An electron in a layer with a Coulomb-like wall potential and a magnetic field: local-energy bounds

In effective atomic units, H = −½ d²/dz² − 0.5/z + 0.00125(z − 5)² acts in the 1D continuum region 0 < z < 10, with ψ = 0 on both walls. A magnetic field B = 0.05 lies in the plane of the walls, and the momentum along them centres its parabola at z = 5. Bound E, the second level, from both sides.

Bounds, including intermediate ones, are rounded outwards (lower ones down, upper ones up). Gaps and shortfalls come from the printed numbers.

The terms 0.03125 − 0.0125z + 0.00125z² are at least 0. Removing the wall at z = 10 lowers every level, to the Coulomb level n = 2, so E ≥ −0.5²/(2·2²) = −0.03125. A share 0.8 of the kinetic energy holds −0.5/z above its level n = 1, −0.125/0.8. The other 0.2 sees the empty cavity, whose second level exceeds 0.1973, so E ≥ 0.2·0.1973 − 0.125/0.8 ≥ −0.1168. The tangent 0.5/z ≤ (1/8)/z² + 1/2 turns the empty cavity's Bessel order 1/2 into 0. That function's second positive zero exceeds 5.52, so E ≥ 5.52²/200 − 1/2 ≥ −0.3477.

Put z = 10x and write ψ = f(x). On 0 < x < 1,
  Hf = [−4x f″ − (40 − 25x + 100x² − 100x³)f]/(800x).
The boundary conditions are f(0) = 0 and f(1) = 0. Any such f with one simple node and a bounded local energy e = Hf/f is the second eigenfunction of H − e, with eigenvalue 0, so E lies between the extremes of e. The node is put at x = 1/3. For e to stay finite, f needs f″(0) = −10f′(0), f″(1) = 0 and f″(1/3) = 0.

The simplest choice is f = 51x − 255x² + 350x³ − 110x⁴ − 81x⁵ + 45x⁶ = x(1 − x)(1 − 3x)(51 − 51x − 7x² + 15x³). Then e = (615 − 1579x + 1885x² − 805x³ − 440x⁴ + 300x⁵)/(8160 − 8160x − 1120x² + 2400x³), which is least at x = 1 and greatest at x = 0, so −0.01875 ≤ E ≤ 41/544.

Degree 7 allows:
  f = x(1 − x)(1 − 3x)(23 − 23x − 6x² + 15x³ − 5x⁴) = 23x − 115x² + 155x³ − 30x⁴ − 83x⁵ + 65x⁶ − 15x⁷,
  f′ = 23 − 230x + 465x² − 120x³ − 415x⁴ + 390x⁵ − 105x⁶,
  f″ = −230 + 930x − 360x² − 1660x³ + 1950x⁴ − 630x⁵,
  800x·Hf = 1455x² − 9935x³ + 25515x⁴ − 32230x⁵ + 16345x⁶ + 7525x⁷ − 15175x⁸ + 8000x⁹ − 1500x¹⁰,
  e = (291 − 823x + 938x² − 225x³ − 445x⁴ + 400x⁵ − 100x⁶)/(3680 − 3680x − 960x² + 2400x³ − 800x⁴).
Expand both polynomials in x^j(1 − x)^(6 − j):
j | numerator | denominator | ratio
0 | 291 | 3680 | 0.0791
1 | 923 | 18400 | 0.0502
2 | 1188 | 35840 | 0.0331
3 | 1117 | 35360 | 0.0316
4 | 643 | 19040 | 0.0338
5 | 218 | 5440 | 0.0401
6 | 36 | 640 | 0.0563
The denominators are positive, so f has no other zero and e is a weighted mean of the ratios. Rows 3 and 0, rounded outwards, prove 0.0315 ≤ E ≤ 0.0791.

The next level is Δ ≈ 0.230 higher. Polynomials that share a numerical solution's node, near x = 0.3453, are fitted to flatten e about its energy. Checked exactly, they give:
degree | lower | upper | gap/Δ | seconds
8 | 0.0411 | 0.0443 | 0.014 | 0.01
10 | 0.042694 | 0.042751 | 2.5e-4 | 0.02
12 | 0.0427199 | 0.0427237 | 1.7e-5 | 0.03
14 | 0.042721813 | 0.042721846 | 1.4e-7 | 0.04

At E ≈ 0.04272 the eigenfunction's series begins x − 5x² + 7.95x³ − 7.75x⁴ + 10.5x⁵, and f/23 begins x − 5x² + 6.74x³ − 1.30x⁴ − 3.61x⁵. The printed f of degree 7 has ⟨z⟩ ≈ 5.455, against 5.390 for the eigenfunction (both uncertified). Its bounds are 0.21 Δ apart, while its mean energy is only 9.6e-4 Δ below E (from unrounded values). With the node held at 1/3, the fit of degree 14 gives only 0.034 ≤ E ≤ 0.067, a gap of 0.14 Δ. The comparison bounds fall short of the best upper bound by 0.32 Δ (free atom), 0.69 Δ (shared kinetic energy) and 1.7 Δ (inverse-square tangent).

Local-energy bounds on the same level as the outer wall moves:
outer wall's z | lower | upper
7 | 0.17681 | 0.17682
9 | 0.06935 | 0.06936
10 | 0.04272 | 0.04273
13 | 0.00841 | 0.00842